Two unequal rooms joined by one door

The hard box 0 < x < 17, 0 < y < 12 has a thin hard wall at x = 13, open for 3 < y < 8. Bound the lowest levels of the continuum −∇².

Bounds, including those on the lowest level's shift, are rounded outwards (lower ones down, upper ones up). Gaps, percentages and the shift come from the printed numbers.

Without the wall, the first levels are 433π²/41616 = 0.1027 and 865π²/41616 = 0.2051. With the door shut, the first is 313π²/24336 = 0.1269389. At energy E, the mode sin qy with q = mπ/12 has κ = √(q² − E), and with unit value at the wall and zero at both ends, its slope drops there by D = κ(coth 13κ + coth 4κ).

Weinstein's method lowers the levels by relaxing ψ = 0 on the wall to the single condition ∫gψ dy = 0. Take g = 1 on (0, 2.75), 10 on (2.75, 3), 12 on (8, 8.25) and 1 on (8.25, 12), so that G = ∫g sin qy dy = [1 + 9 cos(11q/4) − 10 cos(3q) + 12 cos(8q) − 11 cos(33q/4) − cos(12q)]/q. At E = 0.118:

m | κ | D | G | G²/D ≤
1 | 0.222398i | −0.6892 | 6.901 | −69.10
2 | 0.39517 | 0.8253 | −1.176 | 1.68
3 | 0.7063 | 1.418 | 6.726 | 31.91
4 | 0.9893 | 1.979 | 2.946 | 4.39
5 | 1.263 | 2.526 | −2.181 | 1.89
6 | 1.533 | 3.066 | −1.023 | 0.35
7 | 1.800 | 3.600 | 0.528 | 0.08
8 | 2.066 | 4.132 | −3.918 | 3.72
9 | 2.331 | 4.662 | 2.805 | 1.69
10 | 2.5954 | 5.191 | 3.683 | 2.62

The later terms add at most 16.79, for a total of at most −3.98. A negative total means that the constraint removes the one level below E, so λ₁ ≥ 0.118. From above, let ψ solve −∇²ψ = Eψ in each room. Across the door it is piecewise linear, with 0 at the ends and 3 at 3.5, 6 at 5.5 and 4 at 7.5. Its transform is F = [−6 sin(3q) + 9/2 sin(7q/2) + 5/2 sin(11q/2) + 7 sin(15q/2) − 8 sin(8q)]/q². At E = 0.12:

m | κ | D | F | F²D ≤
1 | 0.22685i | −0.9863 | 19.624 | −379.8
2 | 0.39263 | 0.8208 | 3.546 | 10.4
3 | 0.7049 | 1.415 | −12.173 | 209.7
4 | 0.9882 | 1.977 | −3.126 | 19.4
5 | 1.2623 | 2.525 | 3.510 | 31.2
6 | 1.532 | 3.064 | −0.148 | 0.1
7 | 1.7996 | 3.599 | 0.848 | 2.6
8 | 2.0655 | 4.131 | 1.9743 | 16.2
9 | 2.3306 | 4.661 | −1.008 | 4.8
10 | 2.595 | 5.190 | −0.642 | 2.2

The later terms add at most 59.5, for a total of at most −23.7. This has the sign of ∫|∇ψ|² − Eψ², so λ₁ ≤ 0.12. With several functions of each kind the sums become matrices, whose negative eigenvalues count the levels. The first row below starts afresh, with a constant g on each piece of wall and a single hat function in each door, and later rows subdivide these, most finely near the wall's tips.

functions g, ψ | λ₁ | λ₂ | λ₃ | λ₄ | λ₁'s gap/shift | time
2, 1 | 0.1158 to 0.1213 | 0.243 to 0.272 | 0.3295 to 0.3324 | 0.402 to 0.449 | 71% | 0.1 s
8, 5 | 0.11893 to 0.11947 | 0.2593 to 0.2623 | 0.3307 to 0.3311 | 0.4238 to 0.4293 | 6.9% | 0.1 s
16, 11 | 0.11910 to 0.11922 | 0.2602 to 0.2609 | 0.3308 to 0.3310 | 0.4253 to 0.4265 | 1.5% | 0.2 s
31, 23 | 0.119147 to 0.119161 | 0.2604 to 0.2606 | 0.3308 to 0.3310 | 0.4257 to 0.4259 | 0.18% | 0.4 s

The shift of λ₁ from the shut room is 0.007777 to 0.007792, and the table divides by the first. That is 32% of what removing the wall would give, with 42% of it open.